Anisotropic two-mode Rabi model: lowest level of a sector

A doublet (σz = ±1, σ₊ = σ₋† = |↑⟩⟨↓|) couples to untruncated oscillators a and b. In units of a's quantum,
H = a†a + b†b + 1.5σz + 0.25(abσ₊ + a†b†σ₋) + 0.1(a†b†σ₊ + abσ₋).
Enclose the lowest energy E among the states that H connects to |0,0,↓⟩ (no quanta in a, none in b).

Bounds are rounded outwards (lower ones down, upper ones up). Gaps, misses and percentage errors come from the printed numbers.

abσ₊ annihilates |0,0,↓⟩, and a†b†σ₊ and a†b†σ₋ alternately generate |0,0,↓⟩, |1,1,↑⟩, |2,2,↓⟩, |3,3,↑⟩, |4,4,↓⟩, …. In this chain d(n) = ⟨n|H|n⟩ and β(n) = ⟨n−1|H|n⟩², counting sites from 0.
|2j,2j,↓⟩: d(2j) = 2j + 2j − 1.5 = 4j − 1.5, β(2j) = 0.0625(2j)².
|2j+1,2j+1,↑⟩: d(2j+1) = (2j+1) + (2j+1) + 1.5 = 4j + 3.5, β(2j+1) = 0.01(2j+1)².
Thus d = −1.5, 3.5, 2.5, 7.5, 6.5, 11.5, 10.5, 15.5, … and β = 0, 0.01, 0.25, 0.09, 1, 0.25, 2.25, 0.49, ….

For any weight q > 0, a link can lower the energy by at most qψ(n)² + (β/q)ψ(n−1)², by a completed square. So H ≥ diag R, with R(n) = d(n) − q(n) − β(n+1)/q(n+1) and q(0) = 0. The weights q(2j) = 2j and q(2j+1) = 1.6(2j+1) give
R(2j) = 4j − 1.5 − 2j − 0.00625(2j+1) = 1.9875j − 1.50625,
R(2j+1) = 4j + 3.5 − 1.6(2j+1) − 0.0625(2j+2) = 0.675j + 1.775.
So R = −1.50625, 1.775, 0.48125, 2.45, 2.46875, … and E ≥ R(0) = −1.50625.

Now keep sites 0 to 3 exact. For the tail, q(2j) = 1.25(2j) and q(2j+1) = 1.25(2j+1) give
R(2j) = 4j − 1.5 − 1.25(2j) − 0.008(2j+1) = 1.484j − 1.508,
R(2j+1) = 4j + 3.5 − 1.25(2j+1) − 0.05(2j+2) = 1.4j + 2.15.
Beyond site 3, R(n) ≥ R(4) = 1.46 ≥ x = −1.5022, so there the pivots of H − x, eliminated inwards by p(n) = d(n) − x − β(n+1)/p(n+1), are at least q(n). From q(4) = 5, rounding down:
p(3): 9.0022 − 1/5 → 8.8022
p(2): 4.0022 − 0.09/8.8022 → 3.9919
p(1): 5.0022 − 0.25/3.9919 → 4.9395
p(0): 0.0022 − 0.01/4.9395 → 0.0001
All are positive, so E ≥ −1.5022. The state ψ = (50, −1) has Σψ² = 2501 and Σdψ² = −3750 + 3.5 = −3746.5, and the links subtract 2(50√0.01) ≥ 10, so ⟨H⟩ ≤ (−3746.5 − 10)/2501 ≤ −1.5019.

The coupling lowers the level by S = d(0) − E ≈ 0.00202. Each row is a separate certificate, whose pivots keep more digits than the worked ones.
last site kept | lower (pivots) | upper (chain cut there) | gap/S | time
1 | −1.502040 | −1.501999 | 0.020 | 3 ms
2 | −1.50202463 | −1.50202447 | 7.9e-5 | 3 ms
3 | −1.5020245390 | −1.5020245375 | 7.4e-7 | 3 ms

The bound −1.50625 misses by 209% of S, of which 32% is ⟨R⟩ − R(0) and 68% the dropped squares. Uncertified, ⟨a†a⟩ ≈ 4.23e-4, ⟨b†b⟩ ≈ 4.23e-4 and ⟨σz⟩ ≈ −0.999.

Second-order perturbation theory about site 0 gives −1.5 − 0.01/5 ≈ −1.5020000, which is too high by 1.2% of S. Fourth order adds (0.01/5²)(0.01/5 − 0.25/4) ≈ −0.0000242, and the sum, −1.5020242, is too high by 0.017% of S. Without the odd links (rotating-wave approximation) the lowest level is the unpaired |0,0,↓⟩, at −1.5, which is too high by 100% of S.

With the couplings scaled by λ, new round weights, and the miss and S taken from each row's upper bound:
λ | bound from the least R | E | its miss/S
0.25 | −1.500500 | [−1.500126, −1.500125] | 300%
0.5 | −1.502000 | [−1.500502, −1.500501] | 299%
1.5 | −1.51500 | [−1.50463, −1.50462] | 225%
2 | −1.52500 | [−1.50841, −1.50840] | 198%
3 | −1.5563 | [−1.5203, −1.5202] | 179%